A two-dimensional exciton with Rashba coupling in both bands

In effective atomic units, H = ½p² + ½(σ_xp_y − σ_yp_x) + 0.4(τ_xp_y − τ_yp_x) − 1/r describes the relative motion at zero total momentum, with Pauli matrices σ and τ for the two carriers and no exchange. Enclose E, the lowest level with J_z = L_z + (σ_z + τ_z)/2 = 2, in the 2D continuum.

Bounds are rounded outwards (lower ones down, upper ones up), and each ε up to which W ≥ 0 is proved is rounded down. Gaps and percentages come from the printed numbers.

Without the attraction, H₀ has the lowest band ½p² − √((0.9p_y)² + (0.9p_x)²). Its minimum is at |p| = 0.9, where the energy is E₀ = −0.9²/2 = −0.405.

Absorbing the coupling into a matrix gauge field costs at most (0.81 + 0.81)/2, so the diamagnetic inequality gives E ≥ −2 − 0.81 = −2.81. Giving 0.21p² to the attraction puts its lowest level in this sector, n = 3/2, at −(2/9)/0.42. Then the band of H₀ − 0.21p² starts at −0.9²/1.16 = −81/116. Together, E ≥ −1.2274. From above, the trial function r e^(−λr) with n, m, spin = 3/2, 1, ↑↑ has ⟨H⟩ = 0.5λ² − (2/3)λ, and λ = 0.67 gives E ≤ −0.2222.

To prove E ≥ ε, show that H − ε has no negative eigenvalue. For a share t of the kinetic energy, write H − ε = [t(p² + λ²)/2 − 1/r] + W. The bracket is diagonal in the Sturmians, which are Coulomb functions with the common exponent λ and ⟨1/r⟩ = 1. Its entries are tλn − 1, with n = radial nodes + |m| + ½, so only the first few are negative. If W ≥ 0, then W ≥ WP(PWP)⁻¹PW for any projector P (Aronszajn), and with P on a few Sturmians that leaves a finite matrix. For one function φ, with w = ⟨s, Wφ⟩ on each Sturmian s, the determinant changes sign, so that one negative eigenvalue is lifted, if ⟨φ, Wφ⟩ + Σw²/(tλn − 1) < 0. Sturmians left out of a table have w = 0.

Take t = 0.38, λ = 1.3 and ε = −0.98. Then the band of H₀ − 0.19p² starts at −0.9²/1.24 = −81/124. That is at least ε + tλ²/2 = −0.6589, so W ≥ 0. For the single Sturmian φ with n, m, spin = 3/2, 1, ↑↑,
  Wφ = [1.209/r + 0.135 + ½(σ_xp_y − σ_yp_x) + 0.4(τ_xp_y − τ_yp_x)]φ.
The table has each operator's element between s and φ at λ = 1. By scaling, w is their sum with the weights 0.135/1.3 ≈ 0.10385, 0.5 and 0.4, plus 1.209 for s = φ.
s (n, m, spin) | overlap | σ_xp_y − σ_yp_x | τ_xp_y − τ_yp_x | w | tλn − 1 | w²/(tλn − 1)
3/2, 1, ↑↑ | 3/2 | 0 | 0 | 1.365 | −0.259 | −7.194
5/2, 1, ↑↑ | −√3/2 | 0 | 0 | −0.08994 | 0.235 | 0.03442
5/2, 2, ↑↓ | 0 | 0 | √3 | 0.6928 | 0.235 | 2.042
5/2, 2, ↓↑ | 0 | √3 | 0 | 0.8660 | 0.235 | 3.191
The last column and ⟨φ, Wφ⟩ = 1.365 add up to −0.56 < 0. That lifts the bracket's only negative entry, so E ≥ −0.98.

A mixture φ = Σ c·s does better, at t = 0.33, λ = 1.3 and ε = −0.9. Then the band of H₀ − 0.165p² starts at −0.9²/1.34 = −81/134. That covers ε + tλ²/2 = −0.62115. With ⟨X⟩ for ⟨s, Xφ⟩ at λ = 1.3,
  w = ⟨s, Wφ⟩ = 0.871·n·c + 0.055⟨1⟩ + 0.5⟨σ_xp_y − σ_yp_x⟩ + 0.4⟨τ_xp_y − τ_yp_x⟩.
s (n, m, spin) | c | ⟨1⟩ | ⟨σ_xp_y − σ_yp_x⟩ | ⟨τ_xp_y − τ_yp_x⟩ | w | tλn − 1 | w²/(tλn − 1)
3/2, 1, ↑↑ | 15 | 17.308 | −8.6603 | −6.9282 | 13.448 | −0.3565 | −507.29
5/2, 1, ↑↑ | 0 | −9.9926 | 0 | 0 | −0.54959 | 0.0725 | 4.1662
5/2, 2, ↑↓ | −4 | −7.6923 | 0 | 25.981 | 1.2593 | 0.0725 | 21.874
5/2, 2, ↓↑ | −5 | −9.61538 | 25.9808 | 0 | 1.5741 | 0.0725 | 34.176
7/2, 1, ↑↑ | 0 | 0 | 3.5355 | 2.8284 | 2.8991 | 0.5015 | 16.759
7/2, 2, ↑↓ | 0 | 3.4401 | 0 | 0 | 0.18921 | 0.5015 | 0.0714
7/2, 2, ↓↑ | 0 | 4.3001 | 0 | 0 | 0.23651 | 0.5015 | 0.112
7/2, 3, ↓↓ | 0 | 0 | −10.954 | −13.693 | −10.954 | 0.5015 | 239.26
Here Σ cw = 188.8 and the last column sums to −190.9. Their total is negative, so E ≥ −0.9.

Now P takes all Sturmians with n ≤ N. The upper bound is Rayleigh–Ritz's in the same shells, with its own λ, and both are checked in interval arithmetic.
N | functions | λ | t | lower | upper | gap/binding | seconds, given λ
3/2 | 1 | 1.4 | 0.35 | −0.97 | −0.22 | 1.7 | 0.008
5/2 | 4 | 1.3 | 0.332 | −0.889 | −0.62 | 0.61 | 0.009
7/2 | 8 | 1.3 | 0.315 | −0.8580 | −0.831 | 0.061 | 0.009
11/2 | 16 | 1.3 | 0.31 | −0.84914 | −0.84777 | 0.0031 | 0.008
15/2 | 24 | 1.3 | 0.309 | −0.848688 | −0.848626 | 1.4e-4 | 0.01
21/2 | 36 | 1.3 | 0.309 | −0.84866702 | −0.84866651 | 1.1e-6 | 0.01
29/2 | 52 | 1.3 | 0.3 | −0.84866685546 | −0.84866685476 | 1.6e-9 | 0.01
The binding energy obeys 0.44366685476 ≤ E₀ − E ≤ 0.44366685546, and relative gaps use its lower end. The earlier lower bounds fall short of the best upper one by 442% (diamagnetic inequality), 85% (shared kinetic energy), 30% (one-function projection) and 12% (mixture).

Perturbation theory from −2/9 adds −0.82 (|m| = 2) at second order. Its total, −1.042, is below the best lower bound by 44% of the binding energy.

At N = 15/2 and λ = 1.3, a small t leaves more Sturmians with tλn < 1, and a large t makes W ≥ 0 fail sooner:
t | 1/(tλ) | W ≥ 0 is proved up to ε = | lower
0.03 | 25.6 | −0.4429 | none found
0.08 | 9.62 | −0.5079 | none found
0.2 | 3.85 | −0.6753 | −0.84880
0.309 | 2.49 | −0.8473 | −0.848688
0.61 | 1.26 | −1.5540 | −1.555

The best Ritz function's moments (uncertified), with the first trial's in brackets, are ⟨1/r⟩ ≈ 0.609 (0.447), ⟨r⟩ ≈ 2.07 (2.99), ⟨σ_xp_y − σ_yp_x⟩ ≈ −1.21 (0), ⟨τ_xp_y − τ_yp_x⟩ ≈ −1.20 (0), ⟨σ_z⟩ ≈ 0.195 (1.00) and ⟨σ·τ⟩ ≈ 0.999 (1.00). The weights of abs(m) = 1, 2 and 3 are 0.37875, 0.45840 and 0.16285.

Other levels, bounded the same way:
sector | level | lower | upper | level − E ≥ | ≤
J_z = 0, even mirror parity | 1 | −2.72764 | −2.72762 | −1.87898 | −1.87895
J_z = 0, odd mirror parity | 1 | −2.00999 | −2.00998 | −1.16133 | −1.16131
J_z = 1 | 1 | −2.43237 | −2.43235 | −1.58371 | −1.58368

The sector's lowest level of H + g(σ_xp_y − σ_yp_x) is concave in g, and its slope is the mean ⟨σ_xp_y − σ_yp_x⟩. So the chords between lower bounds at ±g and E ≤ −0.84866685476 enclose that mean.
g | lower at g | lower at −g | mean ≥ | ≤
0.1 | −0.97518323680 | −0.73231975175 | −1.27 | −1.16
0.01 | −0.86086684645 | −0.83656831152 | −1.220 | −1.209
0.002 | −0.85109874921 | −0.84623901950 | −1.2160 | −1.2139